An acceptor in a spherical valence band under uniaxial strain

The Luttinger parameters are γ₁ = 1 and γ₂ = γ₃ = 0.4. With spin-3/2 matrices J, in effective atomic units, H = p² − 0.4(p·J)² + 0.05J_z² − 1/r. Enclose E, the lowest level with F_z = L_z + J_z = 5/2 and odd parity, in the 3D continuum.

Bounds are rounded outwards (lower ones down, upper ones up). Gaps and percentages come from the printed numbers.

The bands' inverse masses are 0.2 and 1.8. At p = 0 the states J_z = 3/2, 1/2, −1/2, −3/2 have energies 0.1125, 0.0125, 0.0125 and 0.1125, so the lowest edge is E₀ = 0.0125. The kinetic energy is ½p·Gp for a 12×12 matrix G, whose symmetric choice has eigenvalues −0.6 (×4), 1.4 (×6) and 3 (×2). The momenta commute, so 0.8iε_abc J_c can be added to G_ab for free, which makes them 0.2 (×10) and 5 (×2).

The kinetic energy is at least 0.1p², and the sector's lowest Coulomb level has n = 2, so E ≥ −1/(2·0.2·2²) + 0.0125 ≥ −0.6125. From above, the trial function r e^(−λr) with nℓ, m, spin = 2p, 1, 3/2 has ⟨H⟩ = 0.58λ² − 0.5λ + 0.1125, and λ = 0.43 gives E ≤ 0.0048.

To prove E ≥ ε, show that H − ε has no negative eigenvalue. For a share t of the kinetic energy, write H − ε = [t(p² + λ²)/2 − 1/r] + W. The bracket is diagonal in the Sturmians, which are Coulomb functions with the common exponent λ and ⟨1/r⟩ = 1. Its entries are tλn − 1, with n = radial nodes + ℓ + 1, so only the first few are negative. W is a sum of squares ‖Xψ‖². Projecting each Xψ on a few Sturmians can only lower it, and leaves a finite matrix (Bazley–Fox).

Take t = 0.19, λ = 1.95 and ε = −0.3488, so that W = ½p·(G − 0.19)p + diag(0.1000625, 0.0000625, 0.0000625, 0.1000625). Drop the last term, which is positive. Let c₁ to c₆ be ψ's coefficients on (nℓ, m, spin) = (2p, 1, 3/2), (3p, 1, 3/2), (4p, 1, 3/2), (4f, 3, −1/2), (4f, 2, 1/2), (4f, 1, 3/2). The bracket is nonnegative on all others, and on these it gives
  −0.259c₁² + 0.1115c₂² + 0.482c₃² + 0.482c₄² + 0.482c₅² + 0.482c₆².
Projected on n ≤ 3, the term in p·(G − t)p adds
  1.577(c₁ + 0.002060c₂ − 0.3149c₃ + (45√3/91)c₄ − (45√2/91)c₅ + (9√15/91)c₆)²
  + 0.009743(c₂ + (√10/5)c₃ − (16√3/97)c₄ + (16√2/97)c₅ − 0.1278c₆)²
  + 0.004875(c₃)²
  + 0.02669(c₄ − 0.3690c₅ + 0.2021c₆)²
  + 0.01903(c₅ − 0.1268c₆)²
  + 0.01564(c₆)².
The sum has the diagonal 1.32, 0.121, 0.647, 1.67, 1.28, 0.731. Eliminating c₆ down to c₁ gives the pivots 0.731, 1.03, 0.881, 0.520, 0.121, 0.030. With no negative pivots, E ≥ −0.3488.

Now every square is projected on n ≤ N + 1 and ℓ ≤ max ℓ + 1. The upper bound is Rayleigh–Ritz's on n ≤ N, with its own λ, and both are checked in interval arithmetic.
N | max ℓ | functions | λ | t | lower | upper | gap/binding | seconds, given λ
2 | 1 | 1 | 1.8 | 0.19 | −0.296 | 0.01 | 1.1 | 0.08
3 | 2 | 2 | 1.7 | 0.197 | −0.275 | 0.01 | 1.0 | 0.08
4 | 3 | 6 | 1.7 | 0.19 | −0.2643 | −0.2555 | 0.032 | 0.08
6 | 5 | 18 | 1.7 | 0.189 | −0.26145 | −0.26002 | 0.0052 | 0.09
8 | 6 | 34 | 1.7 | 0.189 | −0.26096 | −0.26063 | 0.0012 | 0.1
11 | 7 | 74 | 1.7 | 0.189 | −0.260797 | −0.260718 | 2.9e-4 | 0.1
15 | 8 | 122 | 1.7 | 0.189 | −0.260755 | −0.2607385 | 6.0e-5 | 0.2
21 | 9 | 242 | 3 | 0.06 | −0.26074166 | −0.26074061 | 3.8e-6 | 0.3
29 | 11 | 442 | 4 | 0.034 | −0.260740891 | −0.260740793 | 3.6e-7 | 0.7
The binding energy obeys 0.273240793 ≤ E₀ − E ≤ 0.273240891, and relative gaps use its lower end. The earlier lower bounds fall short of the best upper one by 129% (heaviest mass) and 32% (the worked projection).

Keeping only the lowest angular momenta, at N = 15 and the same λ, with t searched afresh:
max ℓ | its weight in ψ at N = 29 (uncertified) | lower | upper
1 | 0.4942 | −0.268 | 0.01
3 | 0.5048 | −0.260781 | −0.26004
5 | 0.0010 | −0.260755 | −0.2607371

The best Ritz function's moments (uncertified), with the first trial's in brackets, are ⟨1/r⟩ ≈ 0.651 (0.215), ⟨r⟩ ≈ 2.03 (5.81), ⟨p²⟩ ≈ 3.11 (0.185), ⟨J_z⟩ ≈ 0.719 (1.50) and ⟨J_z²⟩ ≈ 1.30 (2.25).

Other levels, bounded the same way:
sector | level | lower | upper | level − E ≥ | ≤
F_z = 3/2, even | 1 | −1.20220 | −1.20206 | −0.94146 | −0.94131
F_z = 1/2, even | 1 | −1.25440 | −1.25420 | −0.99366 | −0.99345
F_z = 3/2, odd | 1 | −0.50243 | −0.50241 | −0.24169 | −0.24166

The sector's lowest level of H + gJ_z² is concave in g, and its slope is the mean ⟨J_z²⟩. So the chords between lower bounds at ±g and E ≤ −0.260740793 enclose that mean.
g | lower at g | lower at −g | mean ≥ | ≤
0.01 | −0.247880108 | −0.273840665 | 1.286 | 1.310
0.002 | −0.258149646 | −0.263341696 | 1.2955 | 1.3005
0.0002 | −0.260481336 | −0.261000541 | 1.2972 | 1.2988